Three-index conditions on a few orbitals: SO²⁺ at 2.3 Å, (6e, 6o)

The bond is stretched from 1.38 to 2.3 Å. H is the Coulomb Hamiltonian of 6 electrons in the 6 natural orbitals of a ¹A₁ CASSCF/cc-pVDZ solution, with 8 inner orbitals (6 a₁, 1 b₁, 1 b₂) kept full. This finite model is defined by its integrals in double precision, and its lower bounds say nothing about the continuum.

Orbitals (C2v labels; main atomic weights):
1 (a₁): σ; O 2p 62%, S 3p 36%
2 (b₁), 3 (b₂): π; O 2p 53%, S 3p 46%
4 (b₁), 5 (b₂): π*; S 3p 53%, O 2p 46%
6 (a₁): σ*; S 3p 61%, O 2p 36%

The determinant Φ with occupations |222000⟩ lies at −470.7423 hartree. E is H's lowest singlet eigenvalue, in millihartree (mEh) from there, and −E will be called the correlation energy. On which orbitals must T1 and T2′ be imposed to mend the DQG lower bound?

Energy bounds are rounded outwards (lower ones down, upper ones up). The gaps and percentages that follow come from the printed numbers.

⟨H⟩ is linear in the one- and two-electron density matrices (the moments), so its minimum under conditions that every state obeys is a lower bound, here certified in interval arithmetic. The minimizing moments are called the optimum. With annihilators a, occupations n = a†a and their total N, ⟨B†B⟩ ≥ 0 for any linear combination B of monomials aa (D), a†a† (Q) or a†a (G). For aaa (T1) or a†aa (T2), the three-electron terms cancel in ⟨B†B + BB†⟩ ≥ 0. T2′ is ⟨B†B + CC†⟩ ≥ 0, where C is of type a†aa and B adds single annihilators to it. The moments are spin-invariant, and obey the sum rules ⟨X(N − 6)⟩ = ⟨XS_z⟩ = 0 for X = 1 or a†a.

Full CI (55 ¹A₁ functions) gives a state Ψ with the leading weights |222000⟩ 0.232, |211110⟩ 0.157, |202200⟩ 0.126, |220020⟩ 0.126, |200220⟩ 0.075, |112101⟩ 0.050 and occupations 1.595, 1.188, 1.188, 0.812, 0.812, 0.405. With such a weight, Φ may lie well above the Hartree–Fock determinant, which would make relative gaps look smaller. Ψ proves E ≤ −561.80 and is numerically exact, so a lower bound's gap to that is its own slack. DQG gives E ≥ −582.3 in 0.05 s, a gap of 20.5 mEh, or 3.6% of the correlation energy.

Restricted to k orbitals, T1 and T2′ are matrices with one row for each operator, or k(2k² − k + 1) spin-adapted rows. The DQG optimum, with (uncertified) occupations 1.625, 1.240, 1.240, 0.760, 0.760, 0.375, violates them by over 10⁻⁵ on 7 of the 15 pairs, 20 of the 20 triples and 15 of the 15 quadruples of orbitals. An eigenvalue is the least value of a condition's mean square over B with coefficients of norm 1. Each line below adds the conditions on one of the most violated sets to DQG, or on all sets of a size at once, as separate matrices.
orbitals | rows | lowest eigenvalue | E ≥ | DQG gap closed
{2,6} | 14 | −0.012 | −582.3 | 0%
{3,6} | 14 | −0.012 | −582.3 | 0%
{2,4,6} | 48 | −0.049 | −580.90 | 6.8%
{3,5,6} | 48 | −0.049 | −580.90 | 6.8%
{1,2,4} | 48 | −0.049 | −580.98 | 6.4%
{1,2,4,6} | 116 | −0.070 | −577.42 | 24%
{1,3,5,6} | 116 | −0.070 | −577.43 | 24%
{2,3,4,6} | 116 | −0.050 | −580.71 | 7.8%
{2,3,5,6} | 116 | −0.050 | −580.71 | 7.8%
all pairs | 210 | – | −582.2 | 0.5%
all triples | 960 | – | −578.79 | 17%
all quadruples | 1740 | – | −573.06 | 45%

Now grow the best of those quadruples, 1 [σ], 2 [π], 4 [π*] and 6 [σ*], by adding each time the orbital that exposes the lowest eigenvalue. The DQG optimum violates T1 on the set. Take B₁ = a₄↑a₁↓a₁↑ and B₂ = a₆↑a₂↓a₁↑ (braces are anticommutators).
rounded mean of | Ψ | DQG
{B₁†, B₁} = n₁↑n₁↓n₄↑ + (1−n₁↑)(1−n₁↓)(1−n₄↑) = 1 − n₁↑ − n₁↓ − n₄↑ + n₁↑n₁↓ + n₁↑n₄↑ + n₁↓n₄↑ | 0.346 | 0.374
{B₂†, B₂} = n₁↑n₂↓n₆↑ + (1−n₁↑)(1−n₂↓)(1−n₆↑) | 0.080 | 0.020
{B₁†, B₂} = [n₁↑ + (1−n₁↑)]a†₁↓a†₄↑a₆↑a₂↓ = a†₁↓a†₄↑a₆↑a₂↓ | −0.150 | −0.124
In the last column the cross term's size exceeds the Cauchy–Schwarz limit √(0.374×0.020) = 0.086. For B = B₁ + 3B₂, ⟨B†B + BB†⟩ = 0.374 + 9×0.020 − 6×0.124 = −0.190, against 0.166 in Ψ.
The DQG optimum violates T2′ on the set. Take B₁ = a†₆↓a₄↑a₁↓ and B₂ = a†₆↓a₆↑a₂↓.
rounded mean of | Ψ | DQG
{B₁†, B₁} = n₁↓n₄↑(1−n₆↓) + (1−n₁↓)(1−n₄↑)n₆↓ = n₆↓ + n₁↓n₄↑ − n₁↓n₆↓ − n₄↑n₆↓ | 0.367 | 0.372
{B₂†, B₂} = n₂↓n₆↑(1−n₆↓) + (1−n₂↓)(1−n₆↑)n₆↓ | 0.102 | 0.017
{B₁†, B₂} = [(1−n₆↓) + n₆↓]a†₁↓a†₄↑a₆↑a₂↓ = a†₁↓a†₄↑a₆↑a₂↓ | −0.150 | −0.124
In the last column the cross term's size exceeds the Cauchy–Schwarz limit √(0.372×0.017) = 0.080. For B = B₁ + 3B₂, ⟨B†B + BB†⟩ = 0.372 + 9×0.017 − 6×0.124 = −0.219, against 0.385 in Ψ. With 116 rows on {1,2,4,6} (0.1 s), E ≥ −577.42: 24% of the DQG gap is closed.

Adding orbital 3 or 5 would expose an eigenvalue of −0.038 or −0.037, so 3 [π] is next. The previous optimum violates T1 on the enlarged set. Take B₁ = a₆↑a₃↓a₁↑ and B₂ = a₆↓a₃↑a₁↑.
rounded mean of | Ψ | optimum
{B₁†, B₁} = n₁↑n₃↓n₆↑ + (1−n₁↑)(1−n₃↓)(1−n₆↑) = 1 − n₁↑ − n₃↓ − n₆↑ + n₁↑n₃↓ + n₁↑n₆↑ + n₃↓n₆↑ | 0.080 | 0.045
{B₂†, B₂} = n₁↑n₃↑n₆↓ + (1−n₁↑)(1−n₃↑)(1−n₆↓) | 0.022 | 0.002
{B₁†, B₂} = [n₁↑ + (1−n₁↑)]a†₃↓a†₆↑a₆↓a₃↑ = a†₃↓a†₆↑a₆↓a₃↑ | −0.020 | 0.018
In the last column the cross term's size exceeds the Cauchy–Schwarz limit √(0.045×0.002) = 0.009. For B = B₁ − 2B₂, ⟨B†B + BB†⟩ = 0.045 + 4×0.002 − 4×0.018 = −0.019, against 0.248 in Ψ.
The previous optimum violates T2′ on the enlarged set. Take B₁ = a†₂↓a₄↑a₂↑, B₂ = a†₁↓a₄↑a₁↑ and B₃ = a†₃↓a₄↑a₃↑.
rounded mean of | Ψ | optimum
{B₁†, B₁} = n₂↑(1−n₂↓)n₄↑ + (1−n₂↑)n₂↓(1−n₄↑) = n₂↓ − n₂↑n₂↓ + n₂↑n₄↑ − n₂↓n₄↑ | 0.176 | 0.144
{B₂†, B₂} = n₁↑(1−n₁↓)n₄↑ + (1−n₁↑)n₁↓(1−n₄↑) | 0.063 | 0.057
{B₃†, B₃} = n₃↑(1−n₃↓)n₄↑ + (1−n₃↑)n₃↓(1−n₄↑) | 0.076 | 0.033
{B₁†, B₂} = [n₄↑ + (1−n₄↑)]a†₁↓a†₂↑a₂↓a₁↑ = a†₁↓a†₂↑a₂↓a₁↑ | −0.034 | −0.048
{B₁†, B₃} = [n₄↑ + (1−n₄↑)]a†₂↑a†₃↓a₃↑a₂↓ = a†₂↑a†₃↓a₃↑a₂↓ | −0.066 | −0.037
{B₂†, B₃} = [n₄↑ + (1−n₄↑)]a†₁↑a†₃↓a₃↑a₁↓ = a†₁↑a†₃↓a₃↑a₁↓ | −0.034 | −0.034
For B = B₁ + 2B₂ + 2B₃, the last column gives ⟨B†B + BB†⟩ = 0.144 + 4×0.057 + 4×0.033 − 4×0.048 − 4×0.037 − 8×0.034 = −0.108, against 0.060 in Ψ. With 230 rows on {1,2,3,4,6} (0.2 s), E ≥ −574.66: 37% of the DQG gap is closed.

Orbital 5 [π*] comes last. The previous optimum violates T1 on the enlarged set. Take B₁ = a₅↓a₅↑a₂↑ and B₂ = a₅↑a₄↓a₃↑.
rounded mean of | Ψ | optimum
{B₁†, B₁} = n₂↑n₅↑n₅↓ + (1−n₂↑)(1−n₅↑)(1−n₅↓) = 1 − n₂↑ − n₅↑ − n₅↓ + n₂↑n₅↑ + n₂↑n₅↓ + n₅↑n₅↓ | 0.337 | 0.398
{B₂†, B₂} = n₃↑n₄↓n₅↑ + (1−n₃↑)(1−n₄↓)(1−n₅↑) | 0.150 | 0.081
{B₁†, B₂} = −[n₅↑ + (1−n₅↑)]a†₂↑a†₅↓a₄↓a₃↑ = −a†₂↑a†₅↓a₄↓a₃↑ | 0.217 | 0.191
In the last column the cross term's size exceeds the Cauchy–Schwarz limit √(0.398×0.081) = 0.180. For B = B₁ − 2B₂, ⟨B†B + BB†⟩ = 0.398 + 4×0.081 − 4×0.191 = −0.042, against 0.069 in Ψ.
The previous optimum violates T2′ on the enlarged set. Take B₁ = a†₄↓a₅↓a₅↑ and B₂ = a†₂↑a₅↑a₃↑.
rounded mean of | Ψ | optimum
{B₁†, B₁} = (1−n₄↓)n₅↑n₅↓ + n₄↓(1−n₅↑)(1−n₅↓) = n₄↓ − n₄↓n₅↑ − n₄↓n₅↓ + n₅↑n₅↓ | 0.337 | 0.400
{B₂†, B₂} = (1−n₂↑)n₃↑n₅↑ + n₂↑(1−n₃↑)(1−n₅↑) | 0.150 | 0.081
{B₁†, B₂} = −[n₅↑ + (1−n₅↑)]a†₂↑a†₅↓a₄↓a₃↑ = −a†₂↑a†₅↓a₄↓a₃↑ | 0.217 | 0.191
In the last column the cross term's size exceeds the Cauchy–Schwarz limit √(0.400×0.081) = 0.180. For B = B₁ − 2B₂, ⟨B†B + BB†⟩ = 0.400 + 4×0.081 − 4×0.191 = −0.040, against 0.069 in Ψ. With 402 rows on {1,2,3,4,5,6} (0.3 s), E ≥ −567.72: 71% of the DQG gap is closed, and 5.92 mEh (1.1% of the correlation energy) is left.

Leaving one orbital out loses part of the full gain, from DQG to T1 and T2′ on all orbitals:
orbital | occupation in Ψ | E ≥ | share of the full gain lost
1 [σ] | 1.595 | −576.74 | 62%
2 [π] | 1.188 | −574.66 | 48%
3 [π] | 1.188 | −574.66 | 48%
4 [π*] | 0.812 | −574.66 | 48%
5 [π*] | 0.812 | −574.66 | 48%
6 [σ*] | 0.405 | −576.85 | 63%

So 5 of the 6 orbitals, with 57% of the rows, bring 52% of what all 6 gain.